Contact forces on a line: energy bounds for AABB and AAABB with masses 2 : 3

Particles on a continuous line, at zero total momentum, have H = Σpᵢ²/2mᵢ − Σgᵢⱼ δ(xᵢ − xⱼ), with ħ = 1, masses m_A = 2 and m_B = 3, and couplings g_AA = 0, g_AB = 4 and g_BB = 1. Like particles are bosons. Bound the bottom E of the spectrum of AABB and AAABB, and test its stability.

Bounds given as decimals are rounded outwards (lower ones down, upper ones up), and decimal values of ε down. Percentages come from the printed numbers.

Pairs. If the kinetic energy is shared out as Σaᵢⱼpᵢⱼ², with pᵢⱼ conjugate to xᵢ − xⱼ, each attractive pair contributes at least −g²/4a. With μ the reduced mass, the naive a = 1/[2μ(N − 1)], for N particles, drops the pairs' overall motion, and Hall and Post's a = (mᵢ + mⱼ)/(2μΣm) does not. Their optimized version also mixes spectators' momenta into each pᵢⱼ (particles are numbered alphabetically). Percentages are gaps to the best upper bound, relative to its size.
For AABB, the attractive pairs AB and BB get a = (5/36, 1/9) and E ≥ 4 × (−144/5) − 9/4 = −2349/20 (124%), or a = (5/24, 1/5) and E ≥ 4 × (−96/5) − 5/4 = −1561/20 (49%). With p₁₃ = (p₁ − p₃)/2 − (33/202)p₂ − (2/101)p₄ and p₃₄ = (p₃ − p₄)/2, the shares can be a = (0.28403, 0.071352), rounded down, and E ≥ −59.84 (14%).
For AAABB, the attractive pairs AB and BB get a = (5/48, 1/12) and E ≥ 6 × (−192/5) − 3 = −1167/5 (182%), or a = (25/144, 1/6) and E ≥ 6 × (−576/25) − 3/2 = −6987/50 (69%). With p₁₄ = (p₁ − p₄)/2 − (5/26)(p₂ + p₃) − (1/13)p₅ and p₄₅ = (p₄ − p₅)/2, the shares can be a = (0.2599, 0.05420), rounded down, and E ≥ −96.96 (17%).

Orderings. Cut space into the orderings of the particles, and split each contact's g into shares y and y′ for the two orderings that meet there. In one ordering, give the particles numbers u that step up by y from left to right. Completing the squares |∂ᵢΨ + 2mᵢuᵢΨ|², with Σmu shifted to 0, absorbs those shares and leaves the energy ε = −2[Σmu² − (Σmu)²/Σm], so E ≥ min ε. One choice is y = g/2. Another is Barta's, 2mᵢuᵢ = −∂ᵢ ln ψ for ψ = exp(−Σκᵢⱼ|xᵢ − xⱼ|) with κ = μg, and then ε is ψ's local energy. Mirror images are counted together.
For AABB, κ = 0 (AA), 24/5 (AB) and 3/2 (BB).
ordering | ε for y = g/2 | 2mu from ψ | its ε
AABB | −501/20 | −48/5, −48/5, 81/10, 111/10 | −1551/20
ABAB | −496/5 | −48/5, −3/2, 0, 111/10 | −879/20
ABBA | −165/4 | −48/5, −3/2, 3/2, 48/5 | −46.83
BAAB | −48 | −111/10, 0, 0, 111/10 | −41.07
Halving is limited by ABAB, where u = (0, 2, 4, 6) and E ≥ −2[152 − 32²/10] = −496/5 (89%). Barta's choice is limited by AABB, and gives E ≥ −1551/20 (48%).
For AAABB, κ = 0 (AA), 24/5 (AB) and 3/2 (BB).
ordering | ε for y = g/2 | 2mu from ψ | its ε
AAABB | −249/8 | −48/5, −48/5, −48/5, 129/10, 159/10 | −138.99
AABAB | −400/3 | −48/5, −48/5, 33/10, 0, 159/10 | −90.03
AABBA | −465/8 | −48/5, −48/5, 33/10, 63/10, 48/5 | −1551/20
ABAAB | −304/3 | −48/5, −63/10, 0, 0, 159/10 | −71.79
ABABA | −176 | −48/5, −63/10, 0, 63/10, 48/5 | −59.31
BAAAB | −48 | −159/10, 0, 0, 0, 159/10 | −84.27
Halving is limited by ABABA, where u = (0, 2, 4, 6, 8) and E ≥ −2[280 − 48²/12] = −176 (112%). Barta's choice is limited by AAABB, and gives E ≥ −138.99 (68%).

Best shares. Maximizing min ε, with y + y′ ≥ g at each contact, is a convex problem, whose solution is rounded here. The last column compares its multipliers with the orderings' probabilities in the best one-term trial state, each rounded so that they add up to 1. For AABB:
ordering | y | ε | probability
AABB | 0, 3.05, 0.5 | −53.03 | 0.302 / 0.249
ABAB | 1.9, 0.95, 1.7 | −52.87 | 0.349 / 0.374
ABBA | 2.3, 0.5, 2.3 | −52.77 | 0.210 / 0.212
BAAB | 2.1, 0, 2.1 | −52.92 | 0.139 / 0.165
So E ≥ −53.03, and with six decimals in y, E ≥ −52.90 (0.99%, 0.07 s).
For AAABB:
ordering | y | ε | probability
AAABB | 0, 0, 3.47, 0.5 | −83.79 | 0.156 / 0.117
AABAB | 0, 2.34, 0.53, 2.02 | −83.88 | 0.194 / 0.178
AABBA | 0, 2.77, 0.5, 1.98 | −83.93 | 0.264 / 0.285
ABAAB | 1.36, 1.66, 0, 2.37 | −84.17 | 0.189 / 0.199
ABABA | 1.63, 1.23, 1.23, 1.63 | −83.60 | 0.133 / 0.159
BAAAB | 2.64, 0, 0, 2.64 | −83.64 | 0.064 / 0.062
So E ≥ −84.17, and with six decimals in y, E ≥ −83.88 (1.2%, 0.03 s).

Upper bounds. The state exp(−Σ c × gap between neighbours) is continuous if each rate c depends only on the two groups that the gap separates, and an ordering then has weight Π1/c, as does its mirror image.
For AABB, ψ has c = 48/5 (A|ABB), 111/10 (B|AAB), 96/5 (AA|BB) and 111/10 (AB|AB), and the weighted mean of its unrounded ε gives E ≤ −51.61. Rates (9.7, 11, 18, 12) give −52.04, and a sum of six such terms gives −52.38 (3.1 s).
For AAABB, ψ has c = 48/5 (A|AABB), 159/10 (B|AAAB), 96/5 (AA|ABB), 159/10 (AB|AAB) and 144/5 (BB|AAA), and the weighted mean of its unrounded ε gives E ≤ −81.64. Rates (10, 16, 19, 17, 26) give −82.50, and a sum of six such terms gives −82.85 (4.8 s).

Result. The same method bounds the fragments, whose energies are the break-up thresholds. For AABB, −52.90 ≤ E ≤ −52.38. The thresholds obey E(ABB) ≥ −24.59, E(AAB) ≥ −20.04, E(AB) + E(AB) ≥ −19.20 and E(BB) + E(AA) ≥ −0.75, so AABB is stable by at least 27. For AAABB, −83.88 ≤ E ≤ −82.85. The thresholds obey E(AABB) ≥ −52.90, E(AAAB) ≥ −31.02, E(AAB) + E(AB) ≥ −29.64 and E(ABB) + E(AA) ≥ −24.59, and the rest are no lower than the last, so AAABB is stable by at least 29.